Weighted clusters for the SU(3) Heisenberg model on a bond-depleted kagome lattice, J = (1, 1, 1, 1)

SU(3) spins, each with three colours, sit on an infinite kagome lattice with 1/3 of its bonds removed. Its 2D cell has six sites (A1, A2, B1, B2, C1, C2), and C1(1,0) is C1 shifted by (1,0) cells. Each cell's eight bonds form four symmetry classes:
class 1, J₁ = 1: A1–B2, A2–B1 (making dimers)
class 2, J₂ = 1: B1–C1(1,0), B2–C2(−1,1) (making dimers)
class 3, J₃ = 1: A1–C1, A2–C2 (making dimers)
class 4, J₄ = 1: A1–B1, A2–B2(0,−1) (making dimers)
H = Σ J Pᵢⱼ counts each bond once. Pᵢⱼ swaps two sites' colours. Bound the ground-state energy per site, e.

Bounds are rounded outwards (lower ones down, upper ones up). Unless stated otherwise, gaps and percentages come from the printed numbers.

Let p₁, p₂, p₃, p₄ be the means of ⟨P⟩ over each class. Then e = (1/3)p₁ + (1/3)p₂ + (1/3)p₃ + (1/3)p₄. The contents of Young diagrams with at most three rows show p₂ ≥ −1 on a bond and p₁ + p₃ + p₄ ≥ −2 on a three-arm star (A1, B1, B2, C1). Multiplying by 1/3 and 1/3 and summing gives e ≥ −1.0000.

Any state bounds e from above. These repeat a unit along the given cell vectors, perhaps with commuting or disjoint gates on top, so that interval arithmetic can evaluate them on the infinite lattice.
optimized unit | repeated by | e ≤
six unentangled spins | (1,0) (0,1) | 10⁻⁶
two 9-site clusters | (3,0) (0,1) | −0.5894
two 9-site clusters joined by six 3-site gates | (3,0) (0,1) | −0.6604

For Anderson's cluster bound, spread one cell's total couplings, 2 for p₁, 2 for p₂, 2 for p₃ and 2 for p₄, over the matching terms in a cluster, to make an operator W. Averaged over its symmetry copies, ⟨W⟩ = 6e in the ground state, so e ≥ λ/6 for its lowest eigenvalue λ. The weights can be tuned, and other terms added with weights that cancel over equivalent places, since neither changes that average. These are four of 28 clusters tried with tuned weights, each the best trade-off of bound and simplicity in its size range, except III, picked as a weaker contrast:
I, C1 with its two neighbours and four further sites: C1, A1, B1(−1,0), A2(−1,0), B1, A1(−1,0), B2
II, a class-1 bond with its four neighbours and three further sites: A1, B2, C2(−1,1), B1, A2(0,1), C1, C2(0,1), A2(−1,1), B1(−1,0)
III, C1 with its two neighbours and six further sites: C1, A1, B1(−1,0), A2(−1,0), B1, A1(−1,0), B2, C2(−1,0), C1(1,0)
IV, A1 with its three neighbours and seven further sites: A1, B1, C1, B2, C2(−1,1), B1(−1,0), C1(1,0), A2, A2(0,1), C2(0,1), A2(−1,1)

The table has certified lower bounds on e, with the number of free weights in brackets. The gap is from a row's best bound to the best trial state's energy, relative to 1.1048, that state's depth below the infinite-temperature energy 4/9.
cluster | sites | bonds by class | equal weights | tuned weights | added pair terms | added three-site terms | gap | seconds
I | 7 | 2+1+1+2 | −0.8478 | −0.8478 (2) | none free | none free | 17% | 0.3
II | 9 | 1+2+3+2 | −0.8861 | −0.8127 (4) | −0.7946 (8) | −0.7916 (11) | 12% | 1
III | 9 | 2+2+2+2 | −0.9039 | −0.8276 (4) | −0.8150 (7) | −0.8086 (9) | 13% | 1
IV | 11 | 2+3+3+2 | −0.9015 | −0.8043 (6) | −0.7776 (17) | not run | 11% | 11
On IV, tuned weights close 40% of the gap from −0.9015 and added pair terms 11%.

Number the sites of IV from 1 to 11. Each row's terms share its weight evenly.
for | terms | equal weight | mean in a ground state of that W | tuned weight
p₁ | 1–4 | 1 | −0.453 | 1.85
p₁ | 2–8 | 1 | −0.927 | 0.15
p₂ | 2–7 | 2/3 | −0.833 | 0.35
p₂ | 3–6 | 2/3 | −0.970 | 0.28
p₂ | 4–5 | 2/3 | −0.326 | 1.37
p₃ | 1–3 | 2/3 | −0.698 | 1.28
p₃ | 5–11 | 2/3 | −0.934 | 0.46
p₃ | 9–10 | 2/3 | −0.902 | 0.26
p₄ | 1–2 | 1 | −0.207 | 1.09
p₄ | 4–9 | 1 | −0.713 | 0.91
Equal weights let p₂ be −0.970 on 3–6 but −0.326 on the equivalent 4–5. Tuning gives these two terms the weights 0.28 and 1.4, and both means become −0.721 in a mixture of the tuned W's lowest states. For the Young diagrams [4,4,3], [5,3,3], [5,4,2], [6,3,2], [7,2,2], W's lowest levels are −4.8256, −4.7568, −4.7435, −4.5713, −4.3226, and no other sector goes below the least of them. With these rounded weights, interval Cholesky factorization proves W ≥ −4.8257, so e ≥ −0.8043.

That optimum still tells apart operators that the lattice makes equivalent. Added terms equalize the sets (a), (b) and (c) in turn, each the best of up to four tried, using three of the eleven further free weights.
set | added terms | mean just before its turn | weight
(a) | P on 1–5 | 0.248 | 0.14
(a) | P on 7–8 | −0.943 | −0.14
(b) | P on 2–9 | 0.261 | 0.07
(b) | P on 6–11 | −0.148 | −0.07
(c) | P on 1–7 | 0.159 | 0.16
(c) | P on 5–9 | −0.059 | −0.16
The ten earlier weights are now 1.52, 0.48, 0.62, 0.52, 0.86, 1.76, 0.17, 0.07, 1.37, 0.63. With this rounding, W ≥ −4.6830, so e ≥ −0.7805, a gain of 0.0238. With unrounded weights, the three steps bring 76%, 10% and 14% of the gain. The table's −0.7776 comes from a separate certificate, with all 17 free weights tuned to seven decimals.

The best lower bound is the table's entry for IV with added pair terms, whose certificate isn't printed. So −0.7776 ≤ e ≤ −0.6604, which is 0.6604 to 0.7776 below the unentangled state's 0.
uncertified mean | optimum of cluster IV | best trial state | difference × coefficient in e
p₁ | −0.4231 | −0.2883 | 0.0449
p₂ | −0.6983 | −0.8089 | −0.0369
p₃ | −0.7240 | −0.6030 | 0.0403
p₄ | −0.4873 | −0.2813 | 0.0687
The last column adds up to 0.1170, which differs from cluster IV's gap of 0.1172 owing to rounding.

Retuning cluster II, without added terms, at other values of J₂ gives these bounds, beside its uncertified means:
J₂ | e ≥ | p₁ | p₂ | p₃ | p₄
0.25 | −0.6769 | −0.48 | −0.30 | −0.78 | −0.70
0.5 | −0.7106 | −0.49 | −0.49 | −0.73 | −0.67
0.75 | −0.7571 | −0.47 | −0.62 | −0.70 | −0.63
1.25 | −0.8748 | −0.44 | −0.78 | −0.67 | −0.54
1.5 | −0.9422 | −0.41 | −0.84 | −0.68 | −0.48
2 | −1.0869 | −0.39 | −0.89 | −0.64 | −0.44
Used as a trial state at another J₂, the original ground state has energy e + ((1/3)p₂)(J₂ − 1), which can't be below that row's bound. Since e ≤ −0.6604, J₂ = 0.25 gives p₂ ≤ (−0.6769 + 0.6604)/(−0.25) ≤ 0.066.